Ground state of a quantum graph with three independent loops and four Dirichlet ends

The wires are AB, AC, CD, DE, EF, EK, FG, FJ, GH, GJ, HI, HJ, HK, AO, CO, DO, KO of length 1. On each, the Hamiltonian is −d²/dx². At an end marked O, ψ = 0. At the vertices A to K, ψ is continuous and its outgoing slopes add up to zero. Bound the lowest level λ₁.

Bounds are rounded outwards (lower ones down, upper ones up), and the tabulated energies are rounded up. Gaps come from the printed bounds.

The total length is 17, and cutting AB or HI would isolate a part from O, so rearrangement onto an interval with one free end gives λ₁ ≥ π²/1156 ≥ 0.00853.

The torsion function w solves −w″ = 1. Its vertex values, named after the vertices, obey Σ(own − neighbour's)/ℓ = Σℓ/2, summed over a vertex's wires, of lengths ℓ:

6A − 2B − 2C = 3
−2A + 2B = 1
−2A + 6C − 2D = 3
−2C + 6D − 2E = 3
−2D + 6E − 2F − 2K = 3
−2E + 6F − 2G − 2J = 3
−2F + 6G − 2H − 2J = 3
−G + 4H − I − J − K = 2
−2H + 2I = 1
−2F − 2G − 2H + 6J = 3
−2E − 2H + 6K = 3

So (A, B, C, D, E, F, G, H, I, J, K) = (122, 149, 136, 205, 398, 561, 602, 562, 589, 602, 347)/54.

wire | ℓ | w, with x from the first end | maximum | ∫w | ∫w²
AB | 1 | 61/27 + x − x²/2 | 2.759 at B | 70/27 | 6.74
AC | 1 | 61/27 + 41x/54 − x²/2 | 2.547 at x = 41/54 | 89/36 | 6.12
CD | 1 | 68/27 + 16x/9 − x²/2 | 3.796 at D | 3.24 | 10.64
DE | 1 | 205/54 + 110x/27 − x²/2 | 199/27 at E | 17/3 | 33.18
EF | 1 | 199/27 + 95x/27 − x²/2 | 187/18 at F | 242/27 | 81.10
EK | 1 | 199/27 − 4x/9 − x²/2 | 199/27 at E | 6.98 | 48.82
FG | 1 | 187/18 + 34x/27 − x²/2 | 301/27 at G | 293/27 | 117.81
FJ | 1 | 187/18 + 34x/27 − x²/2 | 301/27 at J | 293/27 | 117.81
GH | 1 | 301/27 − 13x/54 − x²/2 | 301/27 at G | 391/36 | 118.01
GJ | 1 | 301/27 + x/2 − x²/2 | 11.273 at x = 1/2 | 11.23 | 126.15
HI | 1 | 281/27 + x − x²/2 | 10.91 at I | 290/27 | 115.39
HJ | 1 | 281/27 + 67x/54 − x²/2 | 301/27 at J | 391/36 | 118.01
HK | 1 | 281/27 − 94x/27 − x²/2 | 281/27 at H | 17/2 | 73.57
AO | 1 | 61/27 − 95x/54 − x²/2 | 61/27 at A | 1.21 | 1.90
CO | 1 | 68/27 − 109x/54 − x²/2 | 68/27 at C | 1.34 | 2.33
DO | 1 | 205/54 − 89x/27 − x²/2 | 3.796 at D | 1.98 | 5.13
KO | 1 | 347/54 − 160x/27 − x²/2 | 6.426 at K | 89/27 | 14.31

For a positive function, the least value of −w″/w is a lower bound (Barta), so λ₁ ≥ 1/max w ≥ 0.08870. As a trial state, w gives λ₁ ≤ ∫w/∫w² ≈ 111.6/997.0, at most 0.1120.

A bound on λ₂ comes from the trace of the Green function. Between vertices it is the inverse R of the conductance matrix, and 432R has the lower triangle

A: 268
B: 268 700
C: 104 104 208
D: 44 44 88 220
E: 28 28 56 140 364
F: 24 24 48 120 312 576
G: 22 22 44 110 286 492 649
H: 20 20 40 100 260 408 482 556
I: 20 20 40 100 260 408 482 556 988
J: 22 22 44 110 286 492 541 482 482 649
K: 16 16 32 80 208 240 256 272 272 256 304

Setting ψ = 0 at all vertices lowers no level, and reduces Σ1/λₙ by T = Σℓ(Rᵤᵤ + Rᵤᵥ + Rᵥᵥ)/3 = (1236 + 580 + 516 + 724 + 1252 + 876 + 1717 + 1717 + 1687 + 1839 + 2100 + 1687 + 1132 + 268 + 208 + 220 + 304)/1296 = 223/16. It leaves the lowest levels π² and π². So 1/λ₁ ≤ T + 1/π², or λ₁ ≥ 0.07123, and 1/λ₂ ≤ T + 2/π² − 1/0.1120, or λ₂ ≥ 0.191.

With more digits, the energy of w is 111.65/997.01 ≈ 0.11198, and its variance is 17/997.01 − 0.11198² ≈ 0.004511. Temple's bound is 0.11198 − 0.004511/(0.191 − 0.11198), so λ₁ ≥ 0.0548, no better than Barta's 0.08870. Each further step solves −v″ = w and replaces w by v. The table gives its energy and variance, and Temple's bound both with λ₂ ≥ 0.191 and with λ₂ ≥ 0.628, which an exact count of levels proves.

step | upper | variance | lower, with 0.191 | with 0.628 | smaller gap/upper | time so far
1 | 0.1120 | 0.004511 | 0.0548 | 0.1032 | 7.9% | <1 ms
2 | 0.106356 | 8.3×10⁻⁵ | 0.10537 | 0.10619 | 0.16% | 2 ms
3 | 0.1062041 | 2.31×10⁻⁶ | 0.1061768 | 0.1061996 | 0.0042% | 5 ms
4 | 0.10619978 | 6.53×10⁻⁸ | 0.10619900 | 0.10619965 | 0.00012% | 7 ms